Lower bounds from spin-reflection positivity for a 10-site piece of the triangular lattice in the attractive Hubbard model

The sites, with one orbital each, lie on a triangular grid:

 1   2
   3   4   5   6
         7       8
           9  10

The 13 nearest-neighbour bonds are 1–2–3–4–5–6, 9–10, 1–3, 2–4, 4–7, 5–7, 6–8, 7–9 and 8–10. The Hamiltonian is H = −t Σ hᵢⱼ + U Σ nᵢ↑nᵢ↓, where hᵢⱼ = Σσ (c†ᵢσ cⱼσ + h.c.) hops along a bond. Here t = 1 and U = −4, so energies are in units of t.

E(N) is the lowest energy of this finite lattice model with N electrons. We certify E(10) and its even neighbours.

Bounds are rounded outwards (lower ones down, upper ones up), unless marked ≈. Differences and percentages come from the printed numbers, and errors marked < are rounded up.

Every multiplet of 10 electrons has a state with five of each spin. Its amplitudes form a 252×252 matrix W, indexed by the up and down occupations a and b. H acts as L(W) = TW + WT + D∘W, where T is the one-body operator for five spinless fermions, ∘ multiplies entries and D(a, b) = −4a·b. So D is minus a Gram matrix.

Replacing a Hermitian W by |W| can't raise that term and changes no other, so some lowest state has W₀ ⪰ 0 (Lieb). If W ≻ 0 and L(W) ⪰ eW, then E(10) tr(W₀W) = tr(W₀L(W)) ≥ e tr(W₀W). This matrix form of Barta's bound needs only 252×252 factorizations for 63,504 amplitudes. The one-electron levels are −2.928, −2, −1.277, −1, 0.277, 1 (three times), 1.928 and 2. W = 1 has L(W) = 2T − 20, so the lowest five give e ≈ 2×(−6.928) − 20 = −33.856. The best determinant found gives −25.44885 and a converged Lanczos vector −26.87852. Errors below are measured from the latter, as shares of the correlation energy between the two, 1.42967.

The matrix exp(−βT) is a number-projected BCS state, and multiplying its entries by exp(−gD), a Gutzwiller factor, keeps it positive. With tr W² = 1 and δ = 10⁻⁷ added to the diagonal, the largest e and the Rayleigh quotient bracket E(10) (a dash is below −100):

β | g = 0 | g = 0.05 | g = 0.1 | g = 0.2 | g = 0.3
0.3 | [−28.6, −25.4] | [−29.2, −24.9] | [−29.8, −24.4] | [−30.9, −23.2] | [−31.7, −22.3]
0.5 | [−45, −26.14] | [−27.81, −26.12] | [−28.4, −25.8] | [−29.6, −24.7] | [−30.6, −23.5]
0.7 | [−95, −25.99] | [−38, −26.40] | [−27.57, −26.42] | [−28.8, −25.6] | [−29.9, −24.3]
1.5 | [–, −24.9] | [−68, −25.94] | [−37, −26.54] | [−29.4, −26.59] | [−29.5, −25.6]
3 | [–, −24.4] | [−82, −25.5] | [−51, −26.27] | [−44, −26.58] | [−40, −25.7]
10 | [–, −24.2] | [–, −25.3] | [–, −26.10] | [–, −26.45] | [–, −25.7]

The best lower bound here, at β = 0.7 and g = 0.1, errs by 48%, and the best upper bound, at β = 1.5 and g = 0.2, by 20%. Lanczos vectors grown from W = 1 needn't be positive, so δ is tuned for their lower bounds.

steps | least eigenvalue of W | δ | E(10) ≥ | error | E(10) ≤ | error
4 | −0.02 | 0.1 | −29.20 | 162% | −25.949 | 65%
8 | −0.009 | 0.03 | −28.48 | 112% | −26.761 | 8.2%
12 | −0.01 | 0.3 | −30.20 | 232% | −26.858 | 1.4%
16 | −0.002 | 0.03 | −29.23 | 164% | −26.8774 | 0.078%
24 | −3×10⁻⁵ | 3×10⁻⁴ | −27.46 | 41% | −26.87849 | 0.0021%
32 | 2×10⁻⁶ | 10⁻⁴ | −26.918 | 2.8% | −26.87852 | <0.0007%

After 90 Lanczos steps, W's eigenvalues begin 0.722, 0.317, 0.297, 0.198 and 0.175. With δ = 10⁻⁹ it proves −26.87853 ≤ E(10) ≤ −26.87852, in 0.4 s. Other sectors go the same way.

N | size of W | free electrons | E(N) ≥ | E(N) ≤ | E(N) − E(N − 2)
4 | 45 | −9.856 | −13.0553 | −13.0552 | –
6 | 120 | −12.410 | −18.3945 | −18.3944 | [−5.3393, −5.3391]
8 | 210 | −14.410 | −23.2729 | −23.2728 | [−4.8785, −4.8783]
10 | 252 | −13.856 | −26.8786 | −26.8785 | [−3.6058, −3.6056]
12 | 210 | −11.856 | −30.0374 | −30.0373 | [−3.1589, −3.1587]
14 | 120 | −9.856 | −32.8816 | −32.8815 | [−2.8443, −2.8441]

So at N = 10 the next pair costs 0.4467 to 0.4471 more than the last, against 1.446 for free electrons.